Testing the harmonic approximation for a hindered plane rotor

(a) A plane rotor has H = −d²/dθ² + V with V = cos θ + cos 2θ, on 2π-periodic functions and in units of its rotational constant. E₀ is its lowest energy. Let C be the estimate of E₀ from the harmonic approximation at the minimum of V. Prove or refute the claim E₀ ≥ C.
(b) As in (a), with V = cos θ + 2 cos 2θ.
(c) As in (a), with V = cos θ + 4 cos 2θ.

Bounds are rounded outwards (lower ones down, upper ones up), and in the proof C is rounded towards E₀. Gaps and percentages come from the rounded numbers as printed.

(a) The ground state has no node, so work among states even in θ. With c = cos θ ∈ [−1, 1], V = 2c² + c − 1.

V has its least value −9/8 at c = −1/4, where its second derivative in θ is 15/4. So C = −9/8 + √(15/8) = √30/4 − 9/8 > 0.244.

Take ψ = 1 − c/2, so that ψ′ = (1/2) sin θ. Averaging over the normalized measure, ⟨cⁿ⁺²⟩/⟨cⁿ⟩ = (n + 1)/(n + 2) and odd moments vanish, so ⟨c²⟩ = 1/2 and ⟨c⁴⟩ = 3/8. Then
  norm = ⟨c²/4 − c + 1⟩ = 1/8 + 1 = 9/8
  kinetic = ⟨−c²/4 + 1/4⟩ = −1/8 + 1/4 = 1/8
  potential = ⟨c⁴/2 − 7c³/4 + 3c²/4 + 2c − 1⟩ = 3/16 + 3/8 − 1 = −7/16
and E₀ ≤ (1/8 − 7/16)/(9/8) = −5/18 < −0.277. That is less than C, so the claim is false.

A valid lower bound. For real W(θ), integrating ‖ψ′ + Wψ‖² by parts gives H = A†A + U, with A = d/dθ + W and U = V + W′ − W². As A†A ≥ 0, E₀ ≥ inf U, and a number lies under U if the difference can be written with no negative term. With W = (bc + a) sin θ, U = b²c⁴ + 2abc³ + (a² − b² + 2b + 2)c² + (−2ab + a + 1)c − a² − b − 1, and inf U is largest near a = −0.437 and b = −0.805. For W = (−4c/5 − 11/25) sin θ,
  W′ = −8c²/5 − 11c/25 + 4/5 and W² = −16c⁴/25 − 88c³/125 + 279c²/625 + 88c/125 + 121/625
  U = 16c⁴/25 + 88c³/125 − 29c²/625 − 18c/125 − 246/625
  U + 21/50 = (16/25)(c² + 11c/20 − 1/5)² + (2/125)(c − 1/10)² + 2/3125 ≥ 0
so E₀ ≥ −21/50 = −0.42.

So −0.420 ≤ E₀ ≤ −0.277, a gap of 18% of the zero-point energy (0.784). Numerically (uncertified) E₀ ≈ −0.3409. On the same scale the lower bound misses it by 10%, and the upper by 8.2%. C ≈ 0.2443 lies above the numerical E₀ by 75% of that scale.

(b) With c = cos θ ∈ [−1, 1], V = 4c² + c − 2.

V has its least value −33/16 at c = −1/8, where its second derivative in θ is 63/8. So C = −33/16 + √(63/16) = 3√7/4 − 33/16 > −0.08.

Take ψ = 1 − c/2, so that ψ′ = (1/2) sin θ. Averaging over the normalized measure, ⟨cⁿ⁺²⟩/⟨cⁿ⟩ = (n + 1)/(n + 2) and odd moments vanish, so ⟨c²⟩ = 1/2 and ⟨c⁴⟩ = 3/8. Then
  norm = ⟨c²/4 − c + 1⟩ = 1/8 + 1 = 9/8
  kinetic = ⟨−c²/4 + 1/4⟩ = −1/8 + 1/4 = 1/8
  potential = ⟨c⁴ − 15c³/4 + 5c²/2 + 3c − 2⟩ = 3/8 + 5/4 − 2 = −3/8
and E₀ ≤ (1/8 − 3/8)/(9/8) = −2/9 < −0.22. That is less than C, so the claim is false.

A valid lower bound. With W = (bc + a) sin θ, U = b²c⁴ + 2abc³ + (a² − b² + 2b + 4)c² + (−2ab + a + 1)c − a² − b − 2, and inf U is largest near a = −0.310 and b = −1.43. For W = (−7c/5 − 3/10) sin θ,
  W′ = −14c²/5 − 3c/10 + 7/5 and W² = −49c⁴/25 − 21c³/25 + 187c²/100 + 21c/25 + 9/100
  U = 49c⁴/25 + 21c³/25 − 67c²/100 − 7c/50 − 69/100
  U + 39/50 = (49/25)(c² + 3c/14 − 1/5)² + (3/125)(c + 7/12)² + 103/30000 ≥ 0
so E₀ ≥ −39/50 = −0.78.

So −0.78 ≤ E₀ ≤ −0.22, a gap of 38% of the zero-point energy (1.49). Numerically (uncertified) E₀ ≈ −0.577. On the same scale the lower bound misses it by 14%, and the upper by 24%. C ≈ −0.078 lies above the numerical E₀ by 33% of that scale.

(c) With c = cos θ ∈ [−1, 1], V = 8c² + c − 4.

V has its least value −129/32 at c = −1/16, where its second derivative in θ is 255/16. So C = −129/32 + √(255/32) = √510/8 − 129/32 > −1.21.

Take ψ = 1 − c/12 − 5c²/6, so that ψ′ = (5c/3 + 1/12) sin θ. Averaging over the normalized measure, ⟨cⁿ⁺²⟩/⟨cⁿ⟩ = (n + 1)/(n + 2) and odd moments vanish, so ⟨c²⟩ = 1/2, ⟨c⁴⟩ = 3/8 and ⟨c⁶⟩ = 5/16. Then
  norm = ⟨25c⁴/36 + 5c³/36 − 239c²/144 − c/6 + 1⟩ = 25/96 − 239/288 + 1 = 31/72
  kinetic = ⟨−25c⁴/9 − 5c³/18 + 133c²/48 + 5c/18 + 1/144⟩ = −25/24 + 133/96 + 1/144 = 101/288
  potential = ⟨50c⁶/9 + 65c⁵/36 − 191c⁴/12 − 511c³/144 + 521c²/36 + 5c/3 − 4⟩ = 125/72 − 191/32 + 521/72 − 4 = −287/288
and E₀ ≤ (101/288 − 287/288)/(31/72) = −3/2 = −1.5. That is less than C, so the claim is false.

A valid lower bound. With W = (bc + a) sin θ, U = b²c⁴ + 2abc³ + (a² − b² + 2b + 8)c² + (−2ab + a + 1)c − a² − b − 4, and inf U is largest near a = −0.209 and b = −2.28. For W = (−11c/5 − 1/5) sin θ,
  W′ = −22c²/5 − c/5 + 11/5 and W² = −121c⁴/25 − 22c³/25 + 24c²/5 + 22c/25 + 1/25
  U = 121c⁴/25 + 22c³/25 − 6c²/5 − 2c/25 − 46/25
  U + 2 = (121/25)(c² + c/11 − 1/8)² + (c + 1)(3/50 − 3c/100) + 39/1600 ≥ 0
so E₀ ≥ −2.

So −2.00 ≤ E₀ ≤ −1.50, a gap of 20% of the zero-point energy (2.47). Numerically (uncertified) E₀ ≈ −1.563. On the same scale the lower bound misses it by 18%, and the upper by 2.6%. C ≈ −1.208 lies above the numerical E₀ by 14% of that scale.